# A lower bound for every wave function made of electron pairs in fixed orbitals: 12 electrons in 8 orbitals of dioxirane with its O2–O3 bond stretched to 1.60 Å

Dioxirane (CH₂O₂, SMILES C1OO1, with its heavy atoms numbered from the left), with its O2–O3 bond stretched from 1.40 to 1.60 Å. Bond lengths in Å: C–O2 1.37. We keep 12 electrons in 8 localized RHF/cc-pVDZ orbitals, and freeze the other 12. Filled in the mean field: 1 = s(O2), 2 = s(O3), 3 = σ(C–O2), 4 = σ(O2–O3), 5 = p(O2), 6 = p(O3). Empty: 7 = σ*(O2–O3), 8 = σ*(C–O2). Only h_pp and the Coulomb and exchange integrals are kept, as no others matter below.

H = Σ h_pq E_pq + ½ Σ (pq|rs) (E_pq E_rs − δ_qr E_ps), where E_pq = a†_p↑ a_q↑ + a†_p↓ a_q↓. It is defined by these rounded integrals, in units of 5 millihartree, with h_pq = h_qp and (pq|rs) = (qp|rs) = (rs|pq). Any others are zero.
h11 = −1303, h22 = −1191, h33 = −1276, h44 = −1324, h55 = −1244, h66 = −1121, h77 = −1223, h88 = −984
(11|11) = 176, (11|22) = 55, (11|33) = 119, (11|44) = 104, (11|55) = 149, (11|66) = 58, (11|77) = 111, (11|88) = 101, (22|22) = 176, (22|33) = 59, (22|44) = 104, (22|55) = 58, (22|66) = 149, (22|77) = 111, (22|88) = 61, (33|33) = 161, (33|44) = 106, (33|55) = 131, (33|66) = 65, (33|77) = 103, (33|88) = 134, (44|44) = 133, (44|55) = 107, (44|66) = 107, (44|77) = 125, (44|88) = 98, (55|55) = 158, (55|66) = 62, (55|77) = 110, (55|88) = 109, (66|66) = 158, (66|77) = 110, (66|88) = 67, (77|77) = 130, (77|88) = 93, (88|88) = 130
(13|13) = 8, (14|14) = 9, (15|15) = 25, (17|17) = 14, (18|18) = 8, (23|23) = 1, (24|24) = 9, (26|26) = 25, (27|27) = 14, (28|28) = 1, (34|34) = 8, (35|35) = 11, (37|37) = 6, (38|38) = 33, (45|45) = 5, (46|46) = 5, (47|47) = 42, (48|48) = 5, (57|57) = 5, (58|58) = 5, (67|67) = 5, (78|78) = 4

Proved bounds are rounded outwards, the gaps between them come from the printed numbers, and a number after “at most” is rounded up. Means, estimates and other approximate numbers below are rounded one at a time, so a list of them can miss its exact total in the last digit, and one that shows as zero may just be small.

Let E be the lowest energy of 12 electrons among states in which each of these orbitals is either empty or doubly occupied (seniority zero). They include perfect pairing, the antisymmetrized geminal power and pair coupled cluster in these orbitals, so a lower bound on E limits the expectation value of H in any of those wave functions.

## Pairs as hard-core bosons

Let b_p = a_p↓ a_p↑ and N_p = b_p†b_p, which is 0 or 1. The b of different orbitals commute, and b_p b_p† = 1 − N_p. On these states
H = Σ_p (2 h_pp + (pp|pp)) N_p + Σ_{p<q} (4 (pp|qq) − 2 K_pq) N_p N_q + Σ_{p<q} K_pq (b_p†b_q + b_q†b_p),
with K_pq = (pq|pq). Count departures from the mean-field state Φ by x_i = 1 − N_i for its filled orbitals and x_a = N_a for its empty ones. Then the first two sums are
D = −8436 + 574 x1 + 576 x2 + 527 x3 + 475 x4 + 384 x5 + 380 x6 + 192 x7 + 338 x8 + 220 x1x2 + 460 x1x3 + 398 x1x4 + 546 x1x5 + 232 x1x6 − 416 x1x7 − 388 x1x8 + 234 x2x3 + 398 x2x4 + 232 x2x5 + 546 x2x6 − 416 x2x7 − 242 x2x8 + 408 x3x4 + 502 x3x5 + 260 x3x6 − 400 x3x7 − 470 x3x8 + 418 x4x5 + 418 x4x6 − 416 x4x7 − 382 x4x8 + 248 x5x6 − 430 x5x7 − 426 x5x8 − 430 x6x7 − 268 x6x8 + 364 x7x8

## A trial state

Moving a pair from i to a raises D by some Δ. If that were the only excitation, it would have the amplitude −t, with t = K/(Δ/2 + √(Δ²/4 + K²)), and would lower the energy by K t. These are the main ones. Of the eleven excitations with a nonzero K, we keep only the ten with the largest t.

| i → a | K | Δ | t | K t |
| --- | --- | --- | --- | --- |
| 1 → 7 | 14 | 350 | 0.040 | 0.56 |
| 1 → 8 | 8 | 524 | 0.015 | 0.12 |
| 2 → 7 | 14 | 352 | 0.040 | 0.56 |
| 3 → 7 | 6 | 319 | 0.019 | 0.11 |
| 3 → 8 | 33 | 395 | 0.083 | 2.74 |
| 4 → 7 | 42 | 251 | 0.1629 | 6.84 |
| 4 → 8 | 5 | 431 | 0.012 | 0.06 |
| 5 → 7 | 5 | 146 | 0.034 | 0.17 |
| 5 → 8 | 5 | 296 | 0.0169 | 0.08 |
| 6 → 7 | 5 | 142 | 0.035 | 0.18 |

Tuning the amplitudes numerically for the lowest energy gives
ψ = exp(−0.03 b7†b1 − 0.01 b8†b1 − 0.03 b7†b2 − 0.01 b7†b3 − 0.08 b8†b3 − 0.16 b7†b4 − 0.01 b8†b4 − 0.02 b7†b5 − 0.01 b8†b5 − 0.02 b7†b6) Φ.
Summing exactly over its 25 configurations gives ⟨x⟩ ≈ (0.001, 0.001, 0.006, 0.025, 0.000, 0.000, 0.028, 0.007). D has the mean −8426.35 and the hops −20.42, both rounded up, so E ≤ −8446.77.

## A nearly linear bound on D

The squares will need a positive multiple of each x, so first get rid of most of D's products. They are large, but they are nearly those of the square of the total charge. With y_i = −x_i and y_a = x_a, the sum Σ y is zero, so we may subtract (Σ λ_p y_p)(Σ y). That takes λ_p + λ_q from the coefficient of each y_p y_q, and λ_p from that of x_p, as x² = x. If every y_p y_q had the same coefficient, taking each λ to be half of it would remove them all. In general we tune the λ numerically for the best final bound, together with the bounds on the products that remain. That tuning allows the square of any combination of the b, or of the b†, and not only the simpler squares in the next section. Tuning the λ, with general squares and nothing rounded, reaches a lower bound of about −8446.99 (computed, not proved). With
λ = (204, 12, 232, 176, 220, 28, 168, 206),
D = −8436 + 370 x1 + 564 x2 + 295 x3 + 299 x4 + 164 x5 + 352 x6 + 24 x7 + 132 x8 + 4 x1x2 + 24 x1x3 + 18 x1x4 + 122 x1x5 − 44 x1x7 + 22 x1x8 − 10 x2x3 + 210 x2x4 + 506 x2x6 − 236 x2x7 − 24 x2x8 + 50 x3x5 − 32 x3x8 + 22 x4x5 + 214 x4x6 − 72 x4x7 − 42 x5x7 − 234 x6x7 − 34 x6x8 − 10 x7x8
Keep each positive product k_ia x_i x_a whose filled and empty orbitals are joined by a hop, and drop the other positive products. Bound each negative one by its own x, using x_p (1 − x_q) ≥ 0:
−44 x1x7 ≥ −44 x1, −10 x2x3 ≥ −10 x2, −236 x2x7 ≥ −236 x2, −24 x2x8 ≥ −24 x2, −32 x3x8 ≥ −32 x3, −72 x4x7 ≥ −72 x4, −42 x5x7 ≥ −42 x5, −234 x6x7 ≥ −234 x6, −34 x6x8 ≥ −34 x6, −10 x7x8 ≥ −10 x8
That leaves
D ≥ −8436 + 326 x1 + 294 x2 + 263 x3 + 227 x4 + 122 x5 + 84 x6 + 24 x7 + 122 x8 + 22 x1x8

## Squares that vanish to first order

To first order in its amplitudes, a state like ψ is annihilated by B_i = b_i† + Σ_a t_ia b_a† and by B_a = b_a + Σ_i t_ia b_i. Subtract Σ z_p B_p†B_p from H. Subtract the square of b_i†b_a + t_ia too, with the weight k_ia, which uses up a kept product and costs k_ia t_ia². That removes the hop between i and a exactly if t_ia = K_ia/(z_i + z_a + k_ia). The squares of the B also contain z_p x_p + r_p (1 − x_p), where r_p = Σ_q z_q t_pq², which we round up, and the r are what lowers the bound. A hop c between two filled or two empty orbitals becomes a square when |c| (x_p + x_q) is added, so that is taken from the x too. The z should be as large as all this allows. Subtracting μ Σ y trades the filled orbitals' coefficients against the empty ones'. The numerically tuned value μ = −13 leaves room for
z = (271.6, 246.4, 224.1, 181.5, 68.8, 41.4, 42.2, 134.3)
B1 = b1† + (14/313.8) b7† + (8/427.9) b8†
B2 = b2† + (14/288.6) b7† + (1/380.7) b8†
B3 = b3† + (6/266.3) b7† + (33/358.4) b8†
B4 = b4† + (42/223.7) b7† + (5/315.8) b8†
B5 = b5† + (5/111) b7† + (5/203.1) b8†
B6 = b6† + (5/83.6) b7†
B7 = b7 + (14/313.8) b1 + (14/288.6) b2 + (6/266.3) b3 + (42/223.7) b4 + (5/111) b5 + (5/83.6) b6
B8 = b8 + (8/427.9) b1 + (1/380.7) b2 + (33/358.4) b3 + (5/315.8) b4 + (5/203.1) b5

The squares' cross terms also change the hops between two filled or two empty orbitals, to c = K_pq − Σ_s z_s t_ps t_qs. The table below adds up their unrounded sizes for each orbital, and rounds up. The c are about
−0.10 for 1–2, 7.73 for 1–3, 8.61 for 1–4, 24.85 for 1–5, −0.11 for 1–6, 0.92 for 2–3, 8.61 for 2–4, −0.10 for 2–5, 24.88 for 2–6, 7.63 for 3–4, 10.65 for 3–5, −0.06 for 3–6, 4.59 for 4–5, 4.53 for 4–6, −0.11 for 5–6, 2.66 for 7–8

| orbital | coefficient of x, with μ | z | r | sizes of its leftover hops | what is left |
| --- | --- | --- | --- | --- | --- |
| 1 | 313 | 271.6 | 0.131 | 41.4 | 0.131 |
| 2 | 281 | 246.4 | 0.101 | 34.61 | 0.091 |
| 3 | 250 | 224.1 | 1.161 | 26.99 | 0.071 |
| 4 | 214 | 181.5 | 1.522 | 33.96 | 0.062 |
| 5 | 109 | 68.8 | 0.168 | 40.32 | 0.048 |
| 6 | 71 | 41.4 | 0.151 | 29.69 | 0.061 |
| 7 | 37 | 42.2 | 7.92 | 2.67 | 0.05 |
| 8 | 135 | 134.3 | 2.084 | 2.67 | 0.114 |

No leftover is negative. The terms k t² add up to at most 0.008. Hence E ≥ −8436 − 0.131 − 0.101 − 1.161 − 1.522 − 0.168 − 0.151 − 7.92 − 2.084 − 0.008 = −8449.246.

The lower bound is at most 2.48 below the upper bound. Evaluating each nonnegative part in ψ shows where that slack lies.

| part | slack |
| --- | --- |
| the squares for the filled orbitals | 0.50 |
| the squares for the empty orbitals | 0.25 |
| the squares for the leftover hops | 1.59 |
| the squares of the b_i†b_a + t | 0.00 |
| the products that were dropped or bounded | 0.13 |
| the leftover terms in x, and rounding | 0.01 |

## Putting the other hops to work

A hop K between two filled or two empty orbitals was paid for by the plain square of b_p + b_q or its adjoint, which doesn't vanish on ψ. Use the square of B_p + B_q instead. It pays for part of the main hops as well, and should win back up to about K Σ_s (t_ps + t_qs)².

| hop | K | estimated gain |
| --- | --- | --- |
| 1–3 | 8 | 0.13 |
| 1–4 | 9 | 0.50 |
| 1–5 | 25 | 0.25 |
| 2–3 | 1 | 0.01 |
| 2–4 | 9 | 0.51 |
| 2–6 | 25 | 0.29 |
| 3–4 | 8 | 0.45 |
| 3–5 | 11 | 0.20 |
| 4–5 | 5 | 0.28 |
| 4–6 | 5 | 0.31 |
| 7–8 | 4 | 0.28 |

Do this for 1–3, 1–4, 1–5, 2–4, 2–6, 3–4, 3–5, 4–5, 4–6 and 7–8, and skip any hop whose estimate is under 5% of the largest. So subtract Σ Z_pq B_p†B_q, where the matrix Z has z on its diagonal and these K off it, and is positive definite. The amplitudes must now solve Σ_j Z_ij t_ja + Σ_b t_ib Z_ba + k_ia t_ia = K_ia, and r_p = Σ t_pq Z_qs t_sp. With μ = −27, take
z = (298.3, 265.5, 235.3, 199.9, 94.4, 56.5, 56.3, 149.8)
B1 = b1† + 0.0335 b7† + 0.0143 b8†
B2 = b2† + 0.0367 b7† + 0.0019 b8†
B3 = b3† + 0.0133 b7† + 0.0846 b8†
B4 = b4† + 0.1599 b7† + 0.0099 b8†
B5 = b5† + 0.021 b7† + 0.0147 b8†
B6 = b6† + 0.0291 b7† − 0.001 b8†
B7 = b7 + 0.0335 b1 + 0.0367 b2 + 0.0133 b3 + 0.1599 b4 + 0.021 b5 + 0.0291 b6
B8 = b8 + 0.0143 b1 + 0.0019 b2 + 0.0846 b3 + 0.0099 b4 + 0.0147 b5 − 0.001 b6

The squares' cross terms also change the hops between two filled or two empty orbitals, to c = K_pq − Z_pq − Σ t_ps Z_su t_uq. The table below adds up their unrounded sizes for each orbital, and rounds up. The c are about
−0.08 for 1–2, −0.22 for 1–3, −0.33 for 1–4, −0.07 for 1–5, −0.05 for 1–6, 0.94 for 2–3, −0.34 for 2–4, −0.05 for 2–5, −0.06 for 2–6, −0.30 for 3–4, −0.21 for 3–5, −0.02 for 3–6, −0.22 for 4–5, −0.26 for 4–6, −0.03 for 5–6, −0.99 for 7–8

| orbital | coefficient of x, with μ | z | r | sizes of its leftover hops | what is left |
| --- | --- | --- | --- | --- | --- |
| 1 | 299 | 298.3 | 0.098 | 0.76 | 0.038 |
| 2 | 267 | 265.5 | 0.077 | 1.46 | 0.117 |
| 3 | 236 | 235.3 | 1.092 | 1.69 | 0.102 |
| 4 | 200 | 199.9 | 1.467 | 1.46 | 0.107 |
| 5 | 95 | 94.4 | 0.06 | 0.59 | 0.07 |
| 6 | 57 | 56.5 | 0.048 | 0.43 | 0.118 |
| 7 | 51 | 56.3 | 6.353 | 0.99 | 0.063 |
| 8 | 149 | 149.8 | 1.861 | 0.99 | 0.071 |

No leftover is negative. Rounding the amplitudes leaves hops between filled and empty orbitals whose sizes add up to at most 0.093. The terms k t² add up to at most 0.005. Hence E ≥ −8436 − 0.098 − 0.077 − 1.092 − 1.467 − 0.06 − 0.048 − 6.353 − 1.861 − 0.093 − 0.005 = −8447.154.

The lower bound is at most 0.39 below the upper bound. Evaluating each nonnegative part in ψ shows where that slack lies.

| part | slack |
| --- | --- |
| the squares for the filled orbitals | 0.04 |
| the squares for the empty orbitals | 0.04 |
| the squares for the leftover hops | 0.07 |
| the squares of the b_i†b_a + t | 0.00 |
| the products that were dropped or bounded | 0.13 |
| the leftover terms in x, and rounding | 0.10 |
| rounding of the total and of the rows above | 0.01 |

## Testing a natural-orbital functional

Piris's functional PNOF7 prescribes the means of x_p x_q and b_p†b_q directly, without a wave function. Pair the orbitals as 3–8 and 4–7, and let φ_p = √(⟨x_p⟩(1 − ⟨x_p⟩)). The two orbitals of a pair are excited together, with ⟨b_i†b_a⟩ = −φ_i. Orbitals of different pairs are excited independently, and yet have ⟨b_p†b_q⟩ = −φ_p φ_q. With ⟨x⟩ = 0.008 and 0.028 for the pairs, which is near its minimum, and 0 for any other orbital, its energy is about −8446.23. That is above the proved bound, so this test doesn't rule these means out.

## Result

So, rounding outwards, −8447.16 ≤ E ≤ −8446.77 is proved for this Hamiltonian. The window is 0.39 wide (about 2.0 millihartree), against the 10.77 by which the upper bound lies below the mean-field determinant. Diagonalizing in floating point gives E ≈ −8446.80, which isn't part of the proof.

# The same method for 12 electrons in 8 orbitals of dioxirane with its O2–O3 bond stretched to 1.80 Å

Dioxirane (CH₂O₂, SMILES C1OO1, with its heavy atoms numbered from the left), with its O2–O3 bond stretched from 1.40 to 1.80 Å. Bond lengths in Å: C–O2, C–O3 1.38. We keep 12 electrons in 8 localized RHF/cc-pVDZ orbitals, and freeze the other 12. Filled in the mean field: 1 = s(O2), 2 = s(O3), 3 = σ(C–O2), 4 = σ(C–O2–O3), 5 = p(O2), 6 = p(O3). Empty: 7 = σ*(O2–O3), 8 = σ*(C–O2). Only h_pp and the Coulomb and exchange integrals are kept, as no others matter below.

H = Σ h_pq E_pq + ½ Σ (pq|rs) (E_pq E_rs − δ_qr E_ps), where E_pq = a†_p↑ a_q↑ + a†_p↓ a_q↓. It is defined by these rounded integrals, in units of 5 millihartree, with h_pq = h_qp and (pq|rs) = (qp|rs) = (rs|pq). Any others are zero.
h11 = −1277, h22 = −1159, h33 = −1253, h44 = −1254, h55 = −1212, h66 = −1080, h77 = −1184, h88 = −973
(11|11) = 176, (11|22) = 51, (11|33) = 119, (11|44) = 98, (11|55) = 149, (11|66) = 53, (11|77) = 108, (11|88) = 100, (22|22) = 176, (22|33) = 56, (22|44) = 98, (22|55) = 53, (22|66) = 149, (22|77) = 108, (22|88) = 60, (33|33) = 161, (33|44) = 104, (33|55) = 132, (33|66) = 60, (33|77) = 100, (33|88) = 131, (44|44) = 123, (44|55) = 101, (44|66) = 101, (44|77) = 114, (44|88) = 99, (55|55) = 158, (55|66) = 56, (55|77) = 105, (55|88) = 108, (66|66) = 158, (66|77) = 105, (66|88) = 66, (77|77) = 121, (77|88) = 91, (88|88) = 129
(13|13) = 8, (14|14) = 8, (15|15) = 25, (17|17) = 14, (18|18) = 8, (23|23) = 1, (24|24) = 8, (26|26) = 25, (27|27) = 14, (28|28) = 1, (34|34) = 9, (35|35) = 11, (37|37) = 8, (38|38) = 30, (45|45) = 4, (46|46) = 4, (47|47) = 40, (48|48) = 7, (57|57) = 4, (58|58) = 5, (67|67) = 4, (78|78) = 5

Let E be the lowest energy of 12 electrons among states in which each of these orbitals is either empty or doubly occupied (seniority zero).

## Pairs as hard-core bosons

On these states
H = Σ_p (2 h_pp + (pp|pp)) N_p + Σ_{p<q} (4 (pp|qq) − 2 K_pq) N_p N_q + Σ_{p<q} K_pq (b_p†b_q + b_q†b_p),
with K_pq = (pq|pq). Count departures from the mean-field state Φ by x_i = 1 − N_i for its filled orbitals and x_a = N_a for its empty ones. Then the first two sums are
D = −8204 + 580 x1 + 582 x2 + 519 x3 + 443 x4 + 382 x5 + 384 x6 + 145 x7 + 337 x8 + 204 x1x2 + 460 x1x3 + 376 x1x4 + 546 x1x5 + 212 x1x6 − 404 x1x7 − 384 x1x8 + 222 x2x3 + 376 x2x4 + 212 x2x5 + 546 x2x6 − 404 x2x7 − 238 x2x8 + 398 x3x4 + 506 x3x5 + 240 x3x6 − 384 x3x7 − 464 x3x8 + 396 x4x5 + 396 x4x6 − 376 x4x7 − 382 x4x8 + 224 x5x6 − 412 x5x7 − 422 x5x8 − 412 x6x7 − 264 x6x8 + 354 x7x8

## A trial state

Of the eleven excitations with a nonzero K, we keep only the ten with the largest t.

| i → a | K | Δ | t | K t |
| --- | --- | --- | --- | --- |
| 1 → 7 | 14 | 321 | 0.0435 | 0.61 |
| 1 → 8 | 8 | 533 | 0.015 | 0.12 |
| 2 → 7 | 14 | 323 | 0.0433 | 0.61 |
| 3 → 7 | 8 | 280 | 0.029 | 0.23 |
| 3 → 8 | 30 | 392 | 0.076 | 2.28 |
| 4 → 7 | 40 | 212 | 0.1824 | 7.30 |
| 4 → 8 | 7 | 398 | 0.0176 | 0.12 |
| 5 → 7 | 4 | 115 | 0.035 | 0.14 |
| 5 → 8 | 5 | 297 | 0.0168 | 0.08 |
| 6 → 7 | 4 | 117 | 0.034 | 0.14 |

Tuning the amplitudes numerically for the lowest energy gives
ψ = exp(−0.04 b7†b1 − 0.01 b8†b1 − 0.04 b7†b2 − 0.02 b7†b3 − 0.08 b8†b3 − 0.18 b7†b4 − 0.01 b8†b4 − 0.02 b7†b5 − 0.01 b8†b5 − 0.02 b7†b6) Φ.
Summing exactly over its 25 configurations gives ⟨x⟩ ≈ (0.002, 0.002, 0.007, 0.031, 0.000, 0.000, 0.035, 0.007). D has the mean −8193.5704 and the hops −21.3098, both rounded up, so E ≤ −8214.88.

## A nearly linear bound on D

With y_i = −x_i and y_a = x_a, the sum Σ y is zero, so we may subtract (Σ λ_p y_p)(Σ y). Tuning the λ, with general squares and nothing rounded, reaches a lower bound of about −8215.13 (computed, not proved). With
λ = (211, −11, 239, 159, 223, 1, 145, 223),
D = −8204 + 369 x1 + 593 x2 + 280 x3 + 284 x4 + 159 x5 + 383 x6 + 114 x8 + 4 x1x2 + 10 x1x3 + 6 x1x4 + 112 x1x5 − 48 x1x7 + 50 x1x8 − 6 x2x3 + 228 x2x4 + 556 x2x6 − 270 x2x7 − 26 x2x8 + 44 x3x5 − 2 x3x8 + 14 x4x5 + 236 x4x6 − 72 x4x7 − 44 x5x7 + 24 x5x8 − 266 x6x7 − 40 x6x8 − 14 x7x8
Keep each positive product k_ia x_i x_a whose filled and empty orbitals are joined by a hop, and drop the other positive products. Bound each negative one by its own x, using x_p (1 − x_q) ≥ 0:
−48 x1x7 ≥ −48 x1, −6 x2x3 ≥ −6 x2, −270 x2x7 ≥ −270 x2, −26 x2x8 ≥ −26 x2, −2 x3x8 ≥ −2 x3, −72 x4x7 ≥ −72 x4, −44 x5x7 ≥ −44 x5, −266 x6x7 ≥ −266 x6, −40 x6x8 ≥ −40 x6, −14 x7x8 ≥ −14 x8
That leaves
D ≥ −8204 + 321 x1 + 291 x2 + 278 x3 + 212 x4 + 115 x5 + 77 x6 + 100 x8 + 50 x1x8 + 24 x5x8

## Squares that vanish to first order

Subtract Σ z_p B_p†B_p from H. Subtract the square of b_i†b_a + t_ia too, with the weight k_ia, which uses up a kept product and costs k_ia t_ia². That removes the hop between i and a exactly if t_ia = K_ia/(z_i + z_a + k_ia). The numerically tuned value μ = −21 leaves room for
z = (259.5, 236.3, 229.8, 161.1, 54.7, 27.3, 26.8, 119.6)
B1 = b1† + (14/286.3) b7† + (8/429.1) b8†
B2 = b2† + (14/263.1) b7† + (1/355.9) b8†
B3 = b3† + (8/256.6) b7† + (30/349.4) b8†
B4 = b4† + (40/187.9) b7† + (7/280.7) b8†
B5 = b5† + (4/81.5) b7† + (5/198.3) b8†
B6 = b6† + (4/54.1) b7†
B7 = b7 + (14/286.3) b1 + (14/263.1) b2 + (8/256.6) b3 + (40/187.9) b4 + (4/81.5) b5 + (4/54.1) b6
B8 = b8 + (8/429.1) b1 + (1/355.9) b2 + (30/349.4) b3 + (7/280.7) b4 + (5/198.3) b5

The squares' cross terms also change the hops between two filled or two empty orbitals, to c = K_pq − Σ_s z_s t_ps t_qs. The table below adds up their unrounded sizes for each orbital, and rounds up. The c are about
−0.08 for 1–2, 7.77 for 1–3, 7.67 for 1–4, 24.88 for 1–5, −0.10 for 1–6, 0.93 for 2–3, 7.69 for 2–4, −0.08 for 2–5, 24.89 for 2–6, 8.57 for 3–4, 10.70 for 3–5, −0.06 for 3–6, 3.64 for 4–5, 3.58 for 4–6, −0.10 for 5–6, 3.19 for 7–8

| orbital | coefficient of x, with μ | z | r | sizes of its leftover hops | what is left |
| --- | --- | --- | --- | --- | --- |
| 1 | 300 | 259.5 | 0.106 | 40.49 | 0.116 |
| 2 | 270 | 236.3 | 0.077 | 33.67 | 0.107 |
| 3 | 257 | 229.8 | 0.908 | 28.03 | 0.078 |
| 4 | 191 | 161.1 | 1.289 | 31.15 | 0.039 |
| 5 | 94 | 54.7 | 0.141 | 39.41 | 0.031 |
| 6 | 56 | 27.3 | 0.147 | 28.73 | 0.117 |
| 7 | 21 | 26.8 | 9.095 | 3.2 | 0.095 |
| 8 | 121 | 119.6 | 1.922 | 3.2 | 0.122 |

No leftover is negative. The terms k t² add up to at most 0.033. Hence E ≥ −8204 − 0.106 − 0.077 − 0.908 − 1.289 − 0.141 − 0.147 − 9.095 − 1.922 − 0.033 = −8217.718.

The lower bound is at most 2.84 below the upper bound.

| part | slack |
| --- | --- |
| the squares for the filled orbitals | 0.46 |
| the squares for the empty orbitals | 0.24 |
| the squares for the leftover hops | 1.94 |
| the squares of the b_i†b_a + t | 0.01 |
| the products that were dropped or bounded | 0.17 |
| the leftover terms in x, and rounding | 0.01 |
| rounding of the total and of the rows above | 0.01 |

## Putting the other hops to work

A hop K between two filled or two empty orbitals was paid for by the plain square of b_p + b_q or its adjoint, which doesn't vanish on ψ. Use the square of B_p + B_q instead.

| hop | K | estimated gain |
| --- | --- | --- |
| 1–3 | 8 | 0.14 |
| 1–4 | 8 | 0.56 |
| 1–5 | 25 | 0.29 |
| 2–3 | 1 | 0.01 |
| 2–4 | 8 | 0.57 |
| 2–6 | 25 | 0.40 |
| 3–4 | 9 | 0.65 |
| 3–5 | 11 | 0.21 |
| 4–5 | 4 | 0.28 |
| 4–6 | 4 | 0.33 |
| 7–8 | 5 | 0.44 |

Do this for 1–3, 1–4, 1–5, 2–4, 2–6, 3–4, 3–5, 4–5, 4–6 and 7–8, and skip any hop whose estimate is under 5% of the largest. So subtract Σ Z_pq B_p†B_q, where the matrix Z has z on its diagonal and these K off it, and is positive definite. The amplitudes must now solve Σ_j Z_ij t_ja + Σ_b t_ib Z_ba + k_ia t_ia = K_ia, and r_p = Σ t_pq Z_qs t_sp. With μ = −35, take
z = (285.3, 254.6, 242, 176.9, 79.5, 41.6, 40.6, 135.3)
B1 = b1† + 0.0365 b7† + 0.0142 b8†
B2 = b2† + 0.0402 b7† + 0.0018 b8†
B3 = b3† + 0.0195 b7† + 0.0781 b8†
B4 = b4† + 0.1791 b7† + 0.0167 b8†
B5 = b5† + 0.0173 b7† + 0.0152 b8†
B6 = b6† + 0.0278 b7† − 0.0014 b8†
B7 = b7 + 0.0365 b1 + 0.0402 b2 + 0.0195 b3 + 0.1791 b4 + 0.0173 b5 + 0.0278 b6
B8 = b8 + 0.0142 b1 + 0.0018 b2 + 0.0781 b3 + 0.0167 b4 + 0.0152 b5 − 0.0014 b6

The squares' cross terms also change the hops between two filled or two empty orbitals, to c = K_pq − Z_pq − Σ t_ps Z_su t_uq. The table below adds up their unrounded sizes for each orbital, and rounds up. The c are about
−0.07 for 1–2, −0.19 for 1–3, −0.31 for 1–4, −0.06 for 1–5, −0.04 for 1–6, 0.93 for 2–3, −0.30 for 2–4, −0.04 for 2–5, −0.05 for 2–6, −0.39 for 3–4, −0.18 for 3–5, −0.02 for 3–6, −0.18 for 4–5, −0.20 for 4–6, −0.02 for 5–6, −1.32 for 7–8

| orbital | coefficient of x, with μ | z | r | sizes of its leftover hops | what is left |
| --- | --- | --- | --- | --- | --- |
| 1 | 286 | 285.3 | 0.087 | 0.68 | 0.107 |
| 2 | 256 | 254.6 | 0.067 | 1.39 | 0.077 |
| 3 | 243 | 242 | 0.856 | 1.72 | 0.136 |
| 4 | 177 | 176.9 | 1.37 | 1.38 | 0.09 |
| 5 | 80 | 79.5 | 0.047 | 0.48 | 0.067 |
| 6 | 42 | 41.6 | 0.032 | 0.33 | 0.102 |
| 7 | 35 | 40.6 | 7.068 | 1.33 | 0.138 |
| 8 | 135 | 135.3 | 1.687 | 1.33 | 0.057 |

No leftover is negative. Rounding the amplitudes leaves hops between filled and empty orbitals whose sizes add up to at most 0.052. The terms k t² add up to at most 0.016. Hence E ≥ −8204 − 0.087 − 0.067 − 0.856 − 1.37 − 0.047 − 0.032 − 7.068 − 1.687 − 0.052 − 0.016 = −8215.282.

The lower bound is at most 0.41 below the upper bound.

| part | slack |
| --- | --- |
| the squares for the filled orbitals | 0.03 |
| the squares for the empty orbitals | 0.04 |
| the squares for the leftover hops | 0.09 |
| the squares of the b_i†b_a + t | 0.00 |
| the products that were dropped or bounded | 0.17 |
| the leftover terms in x, and rounding | 0.07 |
| rounding of the total and of the rows above | 0.01 |

## Testing a natural-orbital functional

Piris's functional PNOF7 prescribes the means of x_p x_q and b_p†b_q directly, without a wave function. Pair the orbitals as 3–8 and 4–7, and let φ_p = √(⟨x_p⟩(1 − ⟨x_p⟩)). With ⟨x⟩ = 0.008 and 0.036 for the pairs, which is near its minimum, and 0 for any other orbital, its energy is about −8214.45. That is above the proved bound, so this test doesn't rule these means out.

## Result

So, rounding outwards, −8215.29 ≤ E ≤ −8214.88 is proved for this Hamiltonian. The window is 0.41 wide (about 2.0 millihartree), against the 10.88 by which the upper bound lies below the mean-field determinant. Diagonalizing in floating point gives E ≈ −8214.91, which isn't part of the proof.